Order of two Bloch levels at M in a hexagonal lattice with space group P31c

A particle in the infinite continuum has H = −∇² + V, with

V = −0.5 C₁ − 0.2 C₂
C₁ = [sin x − sin y − sin(x − y)] sin z
C₂ = sin(2x − y + 2z) − sin(x − 2y − 2z) − sin(x + y − 2z)

The coordinates are the phases bᵢ·r of the cell's reciprocal basis, so ∇² = ∂x² + ∂x∂y + ∂y² + 0.25∂z², with energies in units of ħ²b₁²/2m. Reciprocal vectors G = (h, j, l) have integer entries, and |G|² = h² + hj + j² + 0.25l².

At Bloch vector k = (1/2, 0, 0), sector A is even under (x, y, z) → (−x, −x + y, z + π). Sector B is odd under (−x, −x + y, z + π). Bound their lowest levels, E_A and E_B, and Δ = E_B − E_A.

Bounds and percentage ranges are rounded outwards (lower limits down, upper ones up), and each term in a sum's upper bound is rounded up. Percentages, and bounds on Δ for this V, come from the printed numbers.

Term by term V ≥ −(0.5×3 + 0.2×3) = −2.1, and subdividing the cell proves V ≥ v = −1.65.

Sector A has symmetrized waves of kinetic energy 0.25, 0.5, 0.5, …, of which eight are needed.

function | kinetic energy t | mean square
f₁ = cos(x/2) | 0.25 | 1/2
f₂ = sin(x/2) sin z | 0.5 | 1/4
f₃ = cos(3x/2 − y + z) − cos(x/2 + y − z) | 2 | 1
f₄ = cos(3x/2 − y − z) − cos(x/2 + y + z) | 2 | 1
f₅ = sin(3x/2) sin z | 2.5 | 1/4
f₆ = sin(3x/2 − y + 2z) − sin(x/2 + y − 2z) | 2.75 | 1
f₇ = sin(3x/2 − 2y − 2z) + sin(x/2 − 2y − 2z) | 4.25 | 1
f₈ = sin(5x/2 − y + 2z) − sin(3x/2 + y − 2z) | 5.75 | 1

C₁f₁ = (1/2) f₂ + (1/4) f₃ − (1/4) f₄ + (1/2) f₅
C₂f₁ = (1/2) f₆ − (1/2) f₇ + (1/2) f₈
Vf₁ = −0.25 f₂ − 0.125 f₃ + 0.125 f₄ − 0.25 f₅ − 0.1 f₆ + 0.1 f₇ − 0.1 f₈

So f₁ has energy θ = 0.25, and squared couplings (after normalization) w₂ = 0.25²/2 = 0.03125, w₃ = 0.125²×2 = 0.03125, w₄ = 0.125²×2 = 0.03125, w₅ = 0.25²/2 = 0.03125, w₆ = 0.1²×2 = 0.02, w₇ = 0.1²×2 = 0.02 and w₈ = 0.1²×2 = 0.02. W = V − v is nonnegative with mean 1.65 in f₁, so Cauchy–Schwarz gives W ≥ |Wf₁⟩⟨Wf₁|/⟨f₁, Wf₁⟩ (Aronszajn). This rank-one term lifts the lowest level of −∇² + v from −1.4 to at least E, for any E between that and the next level, −1.15, at which Σ w/(t + v − E) ≤ 1.65²/(E + 1.4) − 1.65. At E = −1.16 the left side is 0.03125/0.01 + 0.0625/1.51 + 0.03125/2.01 + 0.02/2.26 + 0.02/3.76 + 0.02/5.26 ≤ 3.125 + 0.042 + 0.016 + 0.009 + 0.006 + 0.004 = 3.202 and the right is at least 9.693, so E_A ≥ −1.16. V averages 0 in f₂, so f₁ + u f₂ has energy (0.25 − 0.25 u + 0.25 u²)/(1 + 0.5 u²), and u = 0.73 gives E_A ≤ 0.16.

Sector B starts at t = 0.25, 0.5, 0.5, …, of which ten are needed.

function | t | mean square
g₁ = sin(x/2) | 0.25 | 1/2
g₂ = cos(x/2) sin z | 0.5 | 1/4
g₃ = sin(x/2 − y + z) | 1 | 1/2
g₄ = sin(x/2 − y − z) | 1 | 1/2
g₅ = sin(3x/2 − y + z) − sin(x/2 + y − z) | 2 | 1
g₆ = sin(3x/2 − y − z) − sin(x/2 + y + z) | 2 | 1
g₇ = cos(3x/2) sin z | 2.5 | 1/4
g₈ = cos(3x/2 − y + 2z) − cos(x/2 + y − 2z) | 2.75 | 1
g₉ = cos(3x/2 − 2y − 2z) − cos(x/2 − 2y − 2z) | 4.25 | 1
g₁₀ = cos(5x/2 − y + 2z) − cos(3x/2 + y − 2z) | 5.75 | 1

C₁g₁ = (1/2) g₂ − (1/2) g₃ + (1/2) g₄ + (1/4) g₅ − (1/4) g₆ − (1/2) g₇
C₂g₁ = (1/2) g₈ + (1/2) g₉ − (1/2) g₁₀
Vg₁ = −0.25 g₂ + 0.25 g₃ − 0.25 g₄ − 0.125 g₅ + 0.125 g₆ + 0.25 g₇ − 0.1 g₈ − 0.1 g₉ + 0.1 g₁₀

Here θ = 0.25, and w₂ = 0.25²/2 = 0.03125, w₃ = 0.25² = 0.0625, w₄ = 0.25² = 0.0625, w₅ = 0.125²×2 = 0.03125, w₆ = 0.125²×2 = 0.03125, w₇ = 0.25²/2 = 0.03125, w₈ = 0.1²×2 = 0.02, w₉ = 0.1²×2 = 0.02 and w₁₀ = 0.1²×2 = 0.02. Now W has mean 1.65, and E = −1.16 lies between −1.4 and −1.15. The sum is 0.03125/0.01 + 0.125/0.51 + 0.0625/1.51 + 0.03125/2.01 + 0.02/2.26 + 0.02/3.76 + 0.02/5.26 ≤ 3.125 + 0.246 + 0.042 + 0.016 + 0.009 + 0.006 + 0.004 = 3.448, against 1.65²/0.24 − 1.65 ≥ 9.693, so E_B ≥ −1.16. V averages 0 in g₂, so g₁ + u g₂ has energy (0.25 − 0.25 u + 0.25 u²)/(1 + 0.5 u²), and u = 0.73 gives E_B ≤ 0.16.

So far −1.32 ≤ Δ ≤ 1.32, which leaves the order open. Now let P project on a sector's n functions of least kinetic energy, listed above or not. Ritz's upper bound ignores the rest. Schur's lower bound keeps the couplings to them, but lowers V to −1.65 among them. Aronszajn's lowers W = V + 1.65 ≥ 0 to WP(PWP)⁻¹PW, and also bounds the second level, which Temple's inequality needs.

sector | n | Ritz (upper) | Schur | Aronszajn | Temple | (upper − best lower)/splitting | time
A | 1 | 0.25 | −1.18 | −1.16 | no bound | 4385% | 5 ms
A | 3 | 0.16 | −1.00 | −0.92 | no bound | 3358% | 5 ms
A | 7 | 0.10 | −0.28 | −0.21 | no bound | 964% | 6 ms
A | 17 | 0.020 | −0.086 | −0.071 | −0.573 | 283% | 8 ms
A | 38 | −0.017 | −0.032 | −0.031 | −0.175 | 44% | 14 ms
A | 85 | −0.0260 | −0.0279 | −0.0279 | −0.0587 | 5.9% | 37 ms
A | 177 | −0.027467 | −0.027524 | −0.027523 | −0.029221 | 0.17% | 0.1 s
B | 1 | 0.25 | −1.18 | −1.16 | no bound | 4385% | 3 ms
B | 3 | 0.16 | −0.79 | −0.72 | no bound | 2736% | 4 ms
B | 7 | 0.05 | −0.50 | −0.43 | no bound | 1493% | 5 ms
B | 16 | −0.012 | −0.109 | −0.097 | −0.355 | 264% | 7 ms
B | 36 | −0.046 | −0.066 | −0.065 | −0.177 | 59% | 13 ms
B | 83 | −0.0583 | −0.0600 | −0.0600 | −0.0781 | 5.3% | 34 ms
B | 173 | −0.059628 | −0.059680 | −0.059679 | −0.060748 | 0.16% | 0.1 s

Hence −0.032212 ≤ Δ ≤ −0.032105, and B is lower. The table's percentages take the splitting as 0.0321585. Among all the levels at this k (uncertified), E_A is band 2 and E_B is band 1.

First-order perturbation theory gives Δ = 0, missing the splitting. Second order gives 0.25 − 0.03125/0.25 − 0.0625/1.75 − 0.03125/2.25 − 0.02/2.5 − 0.02/4 − 0.02/5.5 ≈ 0.0588 for A, which is provably too high, by 267% to 269% of |Δ|. For B it gives 0.25 − 0.03125/0.25 − 0.125/0.75 − 0.0625/1.75 − 0.03125/2.25 − 0.02/2.5 − 0.02/4 − 0.02/5.5 ≈ −0.1079, which is provably too low, by about 150% of |Δ|.

With λV in place of V, the two unrounded second-order sums predict Δ ≈ −0.1667 λ².

λ | predicted | certified Δ
−1 | −0.167 | [−0.0323, −0.0321]
0.25 | −0.0104 | [−0.00948, −0.00947]
0.5 | −0.0417 | [−0.0278, −0.0277]
1 | −0.167 | [−0.0323, −0.0321]
2 | −0.667 | [−0.0097, −0.0072]
4 | −2.67 | [−0.022, 0.022]